Two strictly correlated electrons in a power-law cloud

In continuous three-dimensional space, two electrons have a density ρ ∝ (1 + r²/4)⁻⁴. Pairs at distance d repel with w = 1/d. V is the least mean repulsion of any plan, a joint distribution of the two positions with density ρ.

Bounds on the repulsion are rounded outwards (lower ones down, upper ones up). Gaps come from the printed numbers.

The distance is at most r₁ + r₂, with equality on opposite sides of the centre. Its mean is therefore at most ∫rρ ≈ 3.396, and as w is falling and convex, V ≥ w(∫rρ) ≥ 0.294. Placing the second electron at −r₁ gives V ≤ ∫ρ/(4r) ≤ 0.425. Convexity also makes it best to match small radii with large ones, since swapping partners brings two distances closer together whenever one pair has both larger radii. With N(r) the mean number within r, the optimal plan has N(r₁) = t and N(r₂) = 2 − t, for t uniform in (0, 1). The two radii meet at r = 1.48.

To bound its energy, cut t into K equal slices. Since w is convex, a pair's mean repulsion in a slice is at least w at its mean distance (Jensen), and at most the chord of w there, drawn across all distances that the positions' ranges allow (w at the least, if they are unbounded). For K = 5, with the chords from unrounded radii:
t | inner radius | outer radius | mean distance | repulsion ≥ | ≤
0 to 0.2 | 0 to 0.672 | 2.95 to ∞ | 0.490 + 4.00 | 0.222 | 0.340
0.2 to 0.4 | 0.672 to 0.900 | 2.33 to 2.95 | 0.791 + 2.60 | 0.294 | 0.300
0.4 to 0.6 | 0.900 to 1.09 | 1.96 to 2.33 | 0.997 + 2.13 | 0.319 | 0.323
0.6 to 0.8 | 1.09 to 1.28 | 1.70 to 1.96 | 1.19 + 1.82 | 0.332 | 0.335
0.8 to 1 | 1.28 to 1.48 | 1.48 to 1.70 | 1.38 + 1.58 | 0.337 | 0.340

Averaging over the slices, with the last upper bound standing for V in gap/V:
K | V ≥ | V ≤ | gap/V | time
1 | 0.294 | 0.678 | 127% | <0.01 s
2 | 0.298 | 0.408 | 36% | <0.01 s
5 | 0.3008 | 0.3276 | 8.8% | <0.01 s
20 | 0.3030 | 0.3065 | 1.2% | 0.03 s
100 | 0.30336 | 0.30377 | 0.14% | 0.1 s
500 | 0.303411 | 0.303464 | 0.017% | 0.6 s

The dual certificate is the Kantorovich potential u, with u′(r) = w′(r + f), where f is the partner's radius, and u(∞) = 0. Then u(r₁) + u(r₂) − w(d) is greatest on the plan, where it equals 0.554, so V = ∫ρu − 0.554. Uncertified values:
r | N(r) | f | w(r + f) | u(r) | u(f)
0.23 | 0.010 | 6.30 | 0.153 | 0.551 | 0.156
0.4 | 0.049 | 4.33 | 0.211 | 0.545 | 0.220
0.6 | 0.149 | 3.22 | 0.262 | 0.534 | 0.282
0.79 | 0.297 | 2.59 | 0.296 | 0.519 | 0.330
0.95 | 0.450 | 2.22 | 0.315 | 0.504 | 0.365
1.1 | 0.608 | 1.95 | 0.328 | 0.488 | 0.393
1.2 | 0.715 | 1.80 | 0.333 | 0.477 | 0.409
1.4 | 0.925 | 1.5543 | 0.338 | 0.455 | 0.437
1.5 | 1.024 | 1.45 | 0.339 | 0.443 | 0.449
1.8 | 1.284 | 1.20 | 0.333 | 0.409 | 0.477
2.3 | 1.588 | 0.911 | 0.311 | 0.357 | 0.508
3.2 | 1.848 | 0.604 | 0.263 | 0.283 | 0.534